Gap of a frustration-free condensate with 6 modes

N bosons with annihilators a, b, c, d, e, f have the Hamiltonian H/N, where H = B₁†B₁ + B₂†B₂ + B₃†B₃ + B₄†B₄ + B₅†B₅ + B₆†B₆ + B₇†B₇ + B₈†B₈ + B₉†B₉ + B₁₀†B₁₀ and
B₁ = ac − 2b²
B₂ = 2ad − bc
B₃ = ae − bd
B₄ = af − be
B₅ = 4bd − c²
B₆ = 2be − cd
B₇ = 2bf − ce
B₈ = ce − 2d²
B₉ = cf − 2de
B₁₀ = df − e²
Bound the least nonzero level Δ as N → ∞.

All bounds are rounded outwards (lower ones down, upper ones up). The percentage width comes from the printed bounds.

H is a sum of positive terms hᵢⱼ, one for each pair of particles. On monomials in the creation operators it acts by differentiation, and is an integer matrix. It conserves n(b) + 2n(c) + 3n(d) + 4n(e) + 5n(f). Two particles: H = [[1,−4], [−2,8]] on ac,b²; H = [[4,−2], [−2,1]] on ad,bc; H = [[1,−1,0], [−1,17,−8], [0,−4,2]] on ae,bd,c²; H = [[1,−1,0], [−1,5,−2], [0,−2,1]] on af,be,cd; H = [[4,−2,0], [−2,2,−4], [0,−2,8]] on bf,ce,d²; H = [[1,−2], [−2,4]] on cf,de; H = [[1,−2], [−1,2]] on df,e²; and H = 0 on any other pair. So a pair term has norm at most 18.945.

Upper bounds. A condensate φ on which every B vanishes has zero energy. Move one boson to an eigenvector of the weighted sum of ∇B∇Bᵀ/|φ|². That state is an eigenstate of H/N up to an error of order 1/√N, so each nonzero eigenvalue x is at least Δ. For example, by amplitudes a:b:c:d:e:f,
1:0:0:0:0:0 has [[0,0,0,0,0,0], [0,0,0,0,0,0], [0,0,1,0,0,0], [0,0,0,4,0,0], [0,0,0,0,1,0], [0,0,0,0,0,1]], x²(x − 1)³(x − 4) = 0, so Δ ≤ 1.
0:0:0:0:0:1 has [[1,0,0,0,0,0], [0,4,0,0,0,0], [0,0,1,0,0,0], [0,0,0,1,0,0], [0,0,0,0,0,0], [0,0,0,0,0,0]], x²(x − 1)³(x − 4) = 0, so Δ ≤ 1.
32:16:16:4:2:1 has [[325,−1162,384,480,48,32], [−1162,4648,−2324,0,0,0], [384,−2324,2329,−3044,−72,−48], [480,0,−3044,8977,−1252,−60], [48,0,−72,−1252,2896,−1168], [32,0,−48,−60,−1168,2320]]/1557, so Δ ≤ 0.9112.
1:1:2:1:1:1 has [[10,−14,0,3,0,1], [−14,46,−22,9,0,3], [0,−22,22,−22,0,0], [3,9,−22,46,−11,−3], [0,0,0,−11,22,−11], [1,3,0,−3,−11,10]]/9, x²(9x − 44)(81x³ − 1008x² + 3025x − 2178) = 0, so Δ ≤ 1.067.
1:2:8:8:16:32 has [[1600,−832,−24,0,−48,32], [−832,6592,−1784,0,−360,240], [−24,−1784,1861,−1604,−288,192], [0,0,−1604,3208,−802,0], [−48,−360,−288,−802,1429,−418], [32,240,192,0,−418,145]]/1413, so Δ ≤ 1.066.

Lower bounds. H² sums products of pair terms that coincide (≥ 0), share one particle (T) or are disjoint (R ≥ 0). If T + tR ≥ κH for n particles and some fixed t, averaging over the n-subsets of N particles gives T + tR(n − 3)/(N − 3) ≥ κH(N − 2)/(n − 2). For large N the left side is at most H², so Δ ≥ κ/(n − 2). For n = 3, κ is the least generalized eigenvalue away from the zero mode. On the worst classes of connected states on which H acts, leaving out repeated spectra:
a²f,abe,acd,b²d,bc²: H = [[2,−1,0,0,0], [−2,6,−2,−2,0], [0,−2,6,−4,−4], [0,−1,−2,42,−8], [0,0,−2,−8,4]], T = [[2,−2,0,2,0], [−4,12,−8,−52,16], [0,−8,22,−120,12], [2,−26,−60,1122,−208], [0,8,6,−208,42]], 16κ⁴ − 495κ³ + 1853κ² − 1438κ − 56 = 0, κ = −0.03715
abf,ace,ad²,b²e,bcd,c³: H = [[5,−2,0,−2,0,0], [−2,4,−4,−4,−1,0], [0,−2,16,0,−2,0], [−1,−2,0,18,−2,0], [0,−1,−4,−4,19,−24], [0,0,0,0,−4,6]], T = [[9,−2,0,−26,4,0], [−2,10,−36,−44,11,0], [0,−18,160,16,−58,48], [−13,−22,16,210,−60,48], [4,11,−116,−120,142,−144], [0,0,16,16,−24,24]], 45κ⁵ − 1217κ⁴ + 9545κ³ − 16303κ² − 32334κ + 61272 = 0, κ = −1.782
acf,ade,b²f,bce,bd²,c²d: H = [[3,−2,−4,−1,0,0], [−2,9,0,−2,−2,0], [−2,0,16,−2,0,0], [−1,−2,−4,8,−4,−4], [0,−1,0,−2,42,−8], [0,0,0,−2,−8,4]], T = [[6,−12,−36,7,8,0], [−12,49,16,−18,−58,16], [−18,8,160,−34,0,8], [7,−18,−68,42,−124,8], [4,−29,0,−62,1122,−208], [0,8,8,4,−208,42]], 238κ⁵ − 10379κ⁴ + 124007κ³ − 451691κ² + 150187κ + 627494 = 0, κ = −0.9221
adf,ae²,bcf,bde,c²e,cd²: H = [[6,−2,−2,−1,0,0], [−1,4,0,−1,0,0], [−2,0,6,−2,−4,0], [−1,−2,−2,26,−8,−4], [0,0,−2,−4,6,−4], [0,0,0,−2,−4,10]], T = [[18,−12,−12,−20,16,0], [−6,10,4,−11,0,4], [−12,8,22,−36,−8,16], [−20,−22,−36,351,−80,−88], [8,0,−4,−40,24,−8], [0,4,8,−44,−8,42]], 209κ⁵ − 4912κ⁴ + 34123κ³ − 91978κ² + 91094κ − 17768 = 0, κ = 0.2545
cf²,def,e³: H = [[2,−2,0], [−4,5,−6], [0,−1,6]], T = [[2,−4,12], [−8,16,−48], [4,−8,24]], κ(κ − 5) = 0, κ = 0
That proves nothing.
For n = 4, t = 1, κ is the least generalized eigenvalue away from the zero mode. On the worst classes of connected states on which H acts, leaving out repeated spectra:
the 8 states connected to a²bf: κ = −0.02989
the 9 states connected to a²cf: κ = −0.3705
the 11 states connected to a²df: κ = −1.553
the 11 states connected to a²ef: κ = −0.4365
the 12 states connected to a²f²: κ = 0.4730
the 11 states connected to abf²: κ = 0.01653
the 11 states connected to acf²: κ = 0.4061
af³,bef²,cdf²,ce²f,d²ef,de³: H = [[3,−1,0,0,0,0], [−3,13,−2,−4,0,0], [0,−2,5,−2,−4,0], [0,−4,−2,7,−4,−6], [0,0,−4,−4,18,−6], [0,0,0,−2,−2,18]], T + R = [[6,−10,0,4,0,0], [−30,122,−16,−52,16,24], [0,−16,28,6,−64,36], [12,−52,6,54,−40,−96], [0,16,−64,−40,250,−174], [0,8,12,−32,−58,270]], 73κ⁵ − 3022κ⁴ + 43775κ³ − 263218κ² + 595676κ − 397544 = 0, κ = 1.144
cf³,def²,e³f: H = [[3,−2,0], [−6,6,−6], [0,−2,6]], T + R = [[6,−8,12], [−24,34,−54], [12,−18,30]], κ² − 7κ + 2 = 0, κ = (7 − √41)/2
That proves nothing.

Lower bounds on Δ as n grows. Knabe's version uses only the n-particle gap ε and the pair term's norm, and the other columns are κ/(n − 2):
n | largest matrix | gap ε of H ≥ | Knabe (ε − 18.945)/(n − 2) | t = 0 | t = 1 | t = 100 | seconds
3 | 6 | 1.621 | none | fails (≈ −1.8) | fails (≈ −1.8) | fails (≈ −1.8) | 0.05
4 | 12 | 2.386 | none | fails (≈ −0.87) | fails (≈ −0.78) | fails (≈ −0.43) | 0.06
5 | 20 | 3.182 | none | fails (≈ −0.35) | fails (≈ −0.18) | 0.120 | 0.1
7 | 49 | 4.819 | none | 0.212 | 0.339 | 0.356 | 0.4
10 | 141 | 7.344 | none | 0.455 | 0.455 | 0.455 | 1

So 0.455 ≤ Δ ≤ 0.9112, a width of 50% of the upper bound. A worst state (uncertified) at n = 10, t = 100 has mean composition ≈0:≈0:7:<1:10:83%, against 65.8:16.4:16.4:1.0:0.3:0.1% for the best condensate above.